Bounds without integrals for a cosh-type well on the line

(a) A particle on the line has H = −d²/dx² + V with V = 2 cosh⁴x + sech⁴x (ħ²/2m = 1). E₀ is its lowest energy. Enclose E₀ between the extremes of local energies.
(b) As in (a), with V = 2 cosh⁴x + 2 sech⁴x.

Bounds are rounded outwards (lower ones down, upper ones up). Gaps and percentages come from the rounded numbers as printed.

(a) The ground state has no node, so work among even states. Put y = sech²x ∈ (0, 1], so that y′ = −2y tanh x, tanh²x = 1 − y and V = 2/y² + y².

The positive function φ = exp(−∫W dx) has the local energy U = Hφ/φ = V + W′ − W². Barta's inequality gives E₀ ≥ inf U. If φ has finite energy, its energy is an average of U, so E₀ ≤ sup U too.

With W = (a/y + b) tanh x, U = (2 − a²)/y² + (a² − 2ab + 2a)/y + 2ab − b² − a + (b² + b)y + y², and inf U is largest near a = 1.41 and b = 0.881. For W = (7/(5y) + 9/10) tanh x,
  W′ = 14/(5y) − 7/5 + 9y/10 and W² = 49/(25y²) + 14/(25y) − 171/100 − 81y/100
  U = 1/(25y²) + 56/(25y) + 31/100 + 171y/100 + y²
  y²(U − 103/20) = 1/25 + 56y/25 − 121y²/25 + 171y³/100 + y⁴ = y(y − 5/6)²(1013/300 + y) + (7/75)(y − 1/2)² + (1/60 − 5y/432) ≥ 0
so E₀ ≥ 103/20 = 5.15.

The same form can make sup U small instead. For W = (7/(4y) + 5/8) tanh x,
  W′ = 7/(2y) − 7/4 + 5y/8 and W² = 49/(16y²) − 7/(8y) − 115/64 − 25y/64
  U = −17/(16y²) + 35/(8y) + 3/64 + 65y/64 + y²
  y²(43/8 − U) = 17/16 − 35y/8 + 341y²/64 − 65y³/64 − y⁴ = (1 − y)[(y − 1/2)²(8/9 + y) + (1225/576)(y − 22/35)²] ≥ 0
so E₀ ≤ 43/8 = 5.375. Here W → ∞ as x → ∞, so φ is normalizable.

So 5.150 ≤ E₀ ≤ 5.375, a gap of 9.7% of the zero-point energy (2.33). Numerically (uncertified) E₀ ≈ 5.3256. On the same scale the lower bound misses it by 7.5%, and the upper by 2.1%.

(b) Put y = sech²x ∈ (0, 1], so that y′ = −2y tanh x, tanh²x = 1 − y and V = 2/y² + 2y².

With W = (a/y + b) tanh x, U = (2 − a²)/y² + (a² − 2ab + 2a)/y + 2ab − b² − a + (b² + b)y + 2y², and inf U is largest near a = 1.41 and b = 0.652. For W = (4/(3y) + 2/3) tanh x,
  W′ = 8/(3y) − 4/3 + 2y/3 and W² = 16/(9y²) − 4/3 − 4y/9
  U = 2/(9y²) + 8/(3y) + 10y/9 + 2y²
  y²(U − 29/5) = 2/9 + 8y/3 − 29y²/5 + 10y³/9 + 2y⁴ = (y − 5/6)²(59/270 + 40y/9 + 2y²) + (137/1944 − y/18) ≥ 0
so E₀ ≥ 29/5 = 5.8.

The same form can make sup U small instead. For W = (2/y + 1/6) tanh x,
  W′ = 4/y − 2 + y/6 and W² = 4/y² − 10/(3y) − 23/36 − y/36
  U = −2/y² + 22/(3y) − 49/36 + 7y/36 + 2y²
  y²(37/6 − U) = 2 − 22y/3 + 271y²/36 − 7y³/36 − 2y⁴ = (1 − y)[(y − 2/3)²(7/2 + 2y) + (49/36)(y − 4/7)²] ≥ 0
so E₀ ≤ 37/6 < 6.17. Here W → ∞ as x → ∞, so φ is normalizable.

So 5.80 ≤ E₀ ≤ 6.17, a gap of 18% of the zero-point energy (2.09). Numerically (uncertified) E₀ ≈ 6.092. On the same scale the lower bound misses it by 14%, and the upper by 3.7%.